Density-matrix bounds for H₂CPPCH₂ as the C1–P1 bond stretches, (8e, 8o)

The model geometry is planar C2h, with these bond lengths in Å: C1–P1, C2–P2 1.67; P1–P2 2.21; C1–H1, C2–H3 1.09; C1–H2, C2–H4 1.09. Angles: P2–P1–C1 99°, H1–C1–P1 119°, H2–C1–P1 125°. Dihedrals: C2–P2–P1–C1 180°, P2–P1–C1–H1 180°. From there C1–P1 is set to r = 1.4, 1.67, 2, 2.4, 2.8, 3.3 and 4.2 Å, the pieces moving rigidly. At each point H is the Coulomb Hamiltonian of 8 electrons in the 8 natural orbitals of a ¹A′ CASSCF/6-31G solution, with 19 inner orbitals (17 a′, 2 a″) kept full. This finite model is defined by its integrals in double precision, and its lower bounds say nothing about the continuum.

Orbitals at 1.67 Å (Cs labels; main atomic weights):
1 (a′): σ(C2–H4); H4 1s 42%, C2 2p 41%
2 (a′): σ(C1–P1); P1 3p 44%, C1 2p 38%
3 (a″): π(C1–P1, P1–P2); P1 3p 42%, C1 2p 30%
4 (a″): π(C2–P2); C2 2p 39%, P2 3p 32%
5 (a″): π*(C2–P2); C2 2p 43%, P2 3p 31%
6 (a″): π*(C1–P1, P1–P2); P1 3p 40%, C1 2p 33%
7 (a′): σ*(C1–P1); P1 3p 43%, C1 2p 24%, C1 2s 18%
8 (a′): σ*(C2–H4); H4 1s 55%, C2 2p 25%

E(r) is H's lowest singlet eigenvalue, in millihartree (mEh) from −759.321 hartree. The correlation energy will mean its depth below the restricted Hartree–Fock solution of H that is reached from Φ, the closed-shell determinant of these orbitals with most weight in that state. How do the lower bounds hold up along this path, and do MP2 or coupled cluster fall below them?

Energy bounds are rounded outwards (lower ones down, upper ones up), and MP2, CCSD and CCSD(T) energies towards E. The bounds' gaps, and the percentages that follow, come from the printed numbers.

⟨H⟩ is linear in the one- and two-electron density matrices (the moments), so its minimum under conditions that every state obeys is a lower bound, here certified in interval arithmetic. The minimizing moments are called the optimum. With annihilators a, occupations n = a†a and their total N, ⟨B†B⟩ ≥ 0 for any linear combination B of monomials aa (D), a†a† (Q) or a†a (G). For aaa (T1) or a†aa (T2), the three-electron terms cancel in ⟨B†B + BB†⟩ ≥ 0. The moments are spin-invariant, and obey the sum rules ⟨X(N − 8)⟩ = ⟨XS_z⟩ = 0 for X = 1 or a†a.

Full CI gives the trial state Ψ (¹A′), which is numerically exact, so the gaps below are the lower bounds' own slack.
r | natural occupations | weight of Φ | correlation energy | E ≤
1.4 Å | 1.99 1.98 1.95 1.87 0.14 0.05 0.02 0.01 | 0.89 | 94.7 | 1.180
1.67 Å | 1.98 1.97 1.91 1.85 0.15 0.10 0.03 0.02 | 0.86 | 111 | −110.971
2 Å | 1.98 1.95 1.88 1.77 0.23 0.12 0.05 0.02 | 0.80 | 137 | −92.150
2.4 Å | 1.98 1.87 1.86 1.56 0.44 0.14 0.13 0.02 | 0.67 | 164 | −32.552
2.8 Å | 1.98 1.87 1.65 1.28 0.71 0.35 0.13 0.02 | 0.48 | 164 | 7.249
3.3 Å | 1.98 1.87 1.35 1.09 0.91 0.65 0.13 0.02 | 0.30 | 165 | 25.452
4.2 Å | 1.98 1.87 1.10 1.02 0.98 0.90 0.13 0.02 | 0.20 | 172 | 30.854

Lower bounds, with each gap as a share of the correlation energy:
r | DQ | DQG | DQG+T1 | DQG+T1+T2
1.4 Å | −763 (807%) | −2.91 (4.3%) | 0.448 (0.77%) | 1.120 (0.063%)
1.67 Å | −1105 (896%) | −116.53 (5.0%) | −112.177 (1.1%) | −111.115 (0.13%)
2 Å | −1254 (848%) | −100.70 (6.2%) | −94.29 (1.6%) | −92.577 (0.31%)
2.4 Å | −1264 (751%) | −43.49 (6.7%) | −35.44 (1.8%) | −33.377 (0.50%)
2.8 Å | −1216 (746%) | −2.78 (6.1%) | 5.01 (1.4%) | 6.605 (0.39%)
3.3 Å | −1146 (710%) | 17.84 (4.6%) | 24.273 (0.71%) | 25.212 (0.15%)
4.2 Å | −1085 (649%) | 25.59 (3.1%) | 30.192 (0.38%) | 30.762 (0.053%)
mean seconds | 0.5 | 0.8 | 1.5 | 10

Next is the DQG optimum, uncertified. An eigenvalue is the least value of a condition's mean square over B with coefficients of norm 1 (– if above −10⁻⁵).
r | DQG gap | largest difference from Ψ's occupations | T1 eigenvalue | T2 eigenvalue | gap closed by T1
1.4 Å | 4.09 | 0.0064 | −0.0072 | −0.013 | 82%
1.67 Å | 5.559 | 0.014 | −0.0089 | −0.015 | 78%
2 Å | 8.55 | 0.025 | −0.014 | −0.019 | 75%
2.4 Å | 10.938 | 0.035 | −0.022 | −0.033 | 74%
2.8 Å | 10.029 | 0.014 | −0.032 | −0.053 | 78%
3.3 Å | 7.612 | 0.046 | −0.045 | −0.076 | 85%
4.2 Å | 5.264 | 0.025 | −0.051 | −0.086 | 87%

At 1.67 Å, Ψ has the leading weights |22220000⟩ 0.863, |22202000⟩ 0.039, |22111100⟩ 0.031 (digits are occupations of that point's natural orbitals, in order). The DQG optimum violates T1, for example on orbitals 3 [π(C1–P1, P1–P2)], 4 [π(C2–P2)] and 6 [π*(C1–P1, P1–P2)]. For B = a₆↑a₄↑a₃↑ (braces are anticommutators), {B†, B} = n₃↑n₄↑n₆↑ + (1−n₃↑)(1−n₄↑)(1−n₆↑) = 1 − n₃↑ − n₄↑ − n₆↑ + n₃↑n₄↑ + n₃↑n₆↑ + n₄↑n₆↑ has the mean 0.0007 in Ψ, but −0.0018 in that optimum. Alone, this inequality gains next to nothing.

That optimum also violates T2, for example on orbitals 3 [π(C1–P1, P1–P2)], 5 [π*(C2–P2)] and 6 [π*(C1–P1, P1–P2)]. Take B₁ = a†₆↓a₅↑a₃↑ and B₂ = a†₅↓a₆↑a₃↑.
rounded mean of | Ψ | DQG
{B₁†, B₁} = n₃↑n₅↑(1−n₆↓) + (1−n₃↑)(1−n₅↑)n₆↓ = n₆↓ + n₃↑n₅↑ − n₃↑n₆↓ − n₅↑n₆↓ | 0.0568 | 0.0716
{B₂†, B₂} = n₃↑(1−n₅↓)n₆↑ + (1−n₃↑)n₅↓(1−n₆↑) | 0.0168 | 0.0083
{B₁†, B₂} = −[n₃↑ + (1−n₃↑)]a†₅↑a†₅↓a₆↓a₆↑ = −a†₅↑a†₅↓a₆↓a₆↑ | −0.0200 | −0.0278
In the last column the cross term's size exceeds the Cauchy–Schwarz limit √(0.0716×0.0083) = 0.0244. For B = B₁ + 3B₂, ⟨B†B + BB†⟩ = 0.0716 + 9×0.0083 − 6×0.0278 = −0.0205, against 0.0880 in Ψ. Alone, this 2×2 block gains next to nothing.

At 2.4 Å, where the DQG gap is largest in mEh, Ψ has the leading weights |22220000⟩ 0.672, |22202000⟩ 0.156, |22111100⟩ 0.039. The DQG optimum violates T2, for example on orbitals 3 [σ(C1–P1)], 4 [π(C1–P1)], 5 [π*(C1–P1)] and 6 [σ*(C1–P1)]. Take B₁ = a†₅↓a₆↑a₃↑ and B₂ = a†₃↓a₄↑a₃↑.
rounded mean of | Ψ | DQG
{B₁†, B₁} = n₃↑(1−n₅↓)n₆↑ + (1−n₃↑)n₅↓(1−n₆↑) = n₅↓ − n₃↑n₅↓ + n₃↑n₆↑ − n₅↓n₆↑ | 0.002 | −0.001
{B₂†, B₂} = n₃↑(1−n₃↓)n₄↑ + (1−n₃↑)n₃↓(1−n₄↑) | 0.002 | −0.003
{B₁†, B₂} = [n₃↑ + (1−n₃↑)]a†₃↓a†₆↑a₅↓a₄↑ = a†₃↓a†₆↑a₅↓a₄↑ | 0.000 | 0.007
The last column's −0.003 for B₂ is already impossible, and the cross term makes it worse. For B = B₁ − B₂, ⟨B†B + BB†⟩ = −0.001 − 0.003 − 2×0.007 = −0.018, against 0.004 in Ψ. Alone, this 2×2 block gives E ≥ −43.14, closing 3.2% of the gap.

That optimum also violates T1, for example on orbitals 3 [σ(C1–P1)], 5 [π*(C1–P1)] and 6 [σ*(C1–P1)]. Take B₁ = a₆↑a₅↓a₃↑ and B₂ = a₆↑a₅↑a₃↓.
rounded mean of | Ψ | DQG
{B₁†, B₁} = n₃↑n₅↓n₆↑ + (1−n₃↑)(1−n₅↓)(1−n₆↑) = 1 − n₃↑ − n₅↓ − n₆↑ + n₃↑n₅↓ + n₃↑n₆↑ + n₅↓n₆↑ | 0.019 | 0.008
{B₂†, B₂} = n₃↓n₅↑n₆↑ + (1−n₃↓)(1−n₅↑)(1−n₆↑) | 0.001 | −0.001
{B₁†, B₂} = [n₆↑ + (1−n₆↑)]a†₃↑a†₅↓a₅↑a₃↓ = a†₃↑a†₅↓a₅↑a₃↓ | 0.002 | 0.010
The last column's −0.001 for B₂ is already impossible, and the cross term makes it worse. For B = B₁ − B₂, ⟨B†B + BB†⟩ = 0.008 − 0.001 − 2×0.010 = −0.013, against 0.016 in Ψ. Alone, this 2×2 block gives E ≥ −43.39, closing 0.9% of the gap.

At 4.2 Å, Ψ has the leading weights |22111100⟩ 0.223, |22220000⟩ 0.199, |22202000⟩ 0.190. The DQG optimum violates T2, for example on orbitals 3 [σ(C1–P1)], 4 [π(C1–P1)], 5 [π*(C1–P1)] and 6 [σ*(C1–P1)]. Take B₁ = a†₅↓a₆↑a₄↑ and B₂ = a†₆↓a₆↑a₃↑.
rounded mean of | Ψ | DQG
{B₁†, B₁} = n₄↑(1−n₅↓)n₆↑ + (1−n₄↑)n₅↓(1−n₆↑) = n₅↓ − n₄↑n₅↓ + n₄↑n₆↑ − n₅↓n₆↑ | 0.373 | 0.451
{B₂†, B₂} = n₃↑n₆↑(1−n₆↓) + (1−n₃↑)(1−n₆↑)n₆↓ | 0.164 | 0.044
{B₁†, B₂} = −[n₆↑ + (1−n₆↑)]a†₄↑a†₆↓a₅↓a₃↑ = −a†₄↑a†₆↓a₅↓a₃↑ | 0.243 | 0.194
In the last column the cross term's size exceeds the Cauchy–Schwarz limit √(0.451×0.044) = 0.141. For B = B₁ − 2B₂, ⟨B†B + BB†⟩ = 0.451 + 4×0.044 − 4×0.194 = −0.149, against 0.057 in Ψ. Alone, this 2×2 block, the better of two tried, gives E ≥ 25.69, closing 1.9% of the gap.

MP2, CCSD (iterated from the CISD amplitudes) and CCSD(T) are floating-point values for the same H, on the restricted Hartree–Fock solution that Φ relaxes to. A value below a lower bound is marked with the first rung that shows it. A – means that the method was not run, the reference being too poor, or did not converge. Unmarked values lie above E.
r | HOMO–LUMO gap (hartree) | MP2 | CCSD | CCSD(T)
1.4 Å | 0.45 | 32.2 | 1.57 | 1.367
1.67 Å | 0.41 | −75.9 | −110.16 | −110.53
2 Å | 0.34 | −49.9 | −89.7 | −91.11
2.4 Å | 0.28 | 58.0 | −20.5 | −43.2 < DQG+T1
2.8 Å | 0.29 | 132.7 | 25.7 | −21.6 < DQG
3.3 Å | 0.30 | 156.3 | – | –
4.2 Å | 0.28 | 169.1 | – | –
CCSD(T) is below this H's exact energy at 2.4 Å and 2.8 Å, at 2.8 Å by at least 6.605 − (−21.6) = 28.205 mEh (17% of the correlation energy).

One point's lower bound and another's upper bound enclose E(4.2 Å) − E(1.67 Å), which the trial energies put at 141.825.
conditions | at least | at most | width over that
DQG | 25.59 − (−110.971) = 136.561 | 30.854 − (−116.53) = 147.384 | 7.6%
DQG+T1 | 30.192 − (−110.971) = 141.163 | 30.854 − (−112.177) = 143.031 | 1.3%
DQG+T1+T2 | 30.762 − (−110.971) = 141.733 | 30.854 − (−111.115) = 141.969 | 0.17%
DQG proves that 1.67 Å is the lowest of these points in this orbital space, whereas DQ cannot rule out 1.4 Å, 2 Å, 2.4 Å, 2.8 Å, 3.3 Å or 4.2 Å.